CH₃ torsion in trifluoro(methyl)germane: the A–E splitting

The CH₃ group of trifluoro(methyl)germane (SMILES [CH3][Ge]([F])([F])[F]) turns about its C–Ge bond. In cm⁻¹, on 2π-periodic functions,

H = −5.3 d²/dφ² + V, V = 204(1 − cos 3φ)/2 − (1 − cos 6φ)/2.

V was fitted to MP2/def2-TZVP energies along a relaxed scan, and F = 5.3 comes from the reduced moment of inertia; the rounded numbers define H.

H mixes the waves exp(imφ) only within a class of m modulo 3. Let E_A and E_E be the lowest levels for m ≡ 0 and m ≡ 1, and bound δ = E_E − E_A. All claims are about this model, not about experiment.

Bounds, including derived ones, are rounded outwards (lower ones down, upper ones up). Widths, ratios and the difference of two Ritz values come from the printed numbers.

With c = cos 3φ, V = 101 − 102c + c² ≥ 0. The positive function exp(bc) has local energy Hψ/ψ = V + 47.7(bc − b²(1 − c²)). At b = 0.9 that is 62.363 − 59.07c + 39.637c², least at c = 0.745, so by Barta's inequality both levels are at least 40.35.

In plane waves the diagonal is 5.3m² + 101.5, and m is coupled to m ± 3 by −51 and to m ± 6 by 0.25. For E_E keep the 3 waves m = −2, 1, 4, whose diagonal entries are 122.7, 106.8, 186.3. The lowest eigenvector of this block is about (0.555, 0.779, 0.293), and gives E_E ≤ 51.3.

Since V ≥ 0 and E_E ≤ 51.3, on the omitted waves H − E_E is at least the diagonal matrix 5.3m² − 51.3, which is 81.2 at m = −5, 208.4 at m = 7, 287.9 at m = −8 and 478.7 at m = 10, and larger beyond. Eliminating them (a Schur complement) therefore takes at most Σₘ H_am H_mb/(5.3m² − 51.3) from the block, as a matrix in a and b. The corners lose 51²/81.2 + 0.25²/287.9 = 32.032 at m = −2 and 51²/208.4 + 0.25²/478.7 = 12.481 at m = 4; the off-diagonal entries beside them lose −0.157 and −0.0612, and the diagonal loses 0.00107 at m = 1. With 38.3 subtracted from its diagonal, the lowered block has the positive pivots 52.37, 19.14, 1.2. So E_E ≥ 38.3.

Keeping more waves of least |m| in each class gives:

waves | E_A | E_E | δ | width/final δ | time
1 | ≤ 101.5 | ≤ 106.9 | no bound | – | 1 ms
3 | [42.77, 49.47] | [38.3, 51.3] | [−12, 9] | 140 | 7 ms
5 | [45.65, 45.77] | [45.77, 46.02] | [0.00, 0.37] | 2.4 | 20 ms
7 | [45.67931, 45.67989] | [45.8338, 45.8357] | [0.1539, 0.1564] | 0.016 | 20 ms
9 | [45.6793868, 45.6793881] | [45.8341061, 45.8341114] | [0.1547180, 0.1547246] | 4.3×10⁻⁵ | 40 ms

With 1 wave the omitted floor, 47.7 at |m| = 3, is not above the rounded upper bound 101.5, so E_A has no Schur bound. Barta's bound misses E_A by 5.3, or 34 times δ, and the Schur bound overtakes it with 3 waves. The two levels' brackets separate with 7 waves. The difference of two Ritz values is no bound: with 3 waves it is 1.8. For trifluoro(methyl)germane the splitting is 4.6383 to 4.6386 GHz, 0.0292 of the free rotor's value 5.3 cm⁻¹.

Changing one thing at a time:

change | waves | E_A | δ | lower end/0.1547180
CD₃ (F = 2.71) | 13 | [33.399, 33.400] | [0.005091, 0.005092] | 0.0329
CT₃ (F = 1.85) | 15 | [27.827, 27.828] | [0.0004156, 0.0004157] | 0.00269
cos 6φ term dropped | 9 | [46.012, 46.013] | [0.153266, 0.153276] | 0.991
coefficient 204 lowered to 170 | 9 | [41.255, 41.256] | [0.2729, 0.2730] | 1.76
coefficient 204 raised to 230 | 11 | [48.792, 48.793] | [0.1024, 0.1025] | 0.662

Without the term in cos 6φ H is Mathieu's operator with q = 204/47.7 ≈ 4.27673. The deep-well formula 286.2·√(2/π)·q^(3/4)·exp(−4√q) gives 0.1735, which is 1.13 times the certified 0.153266.

Gaps and ratios use the printed bounds unless stated. Intermediate decimals and uncertified values are each rounded from full precision. The final splitting is the row with 9 waves.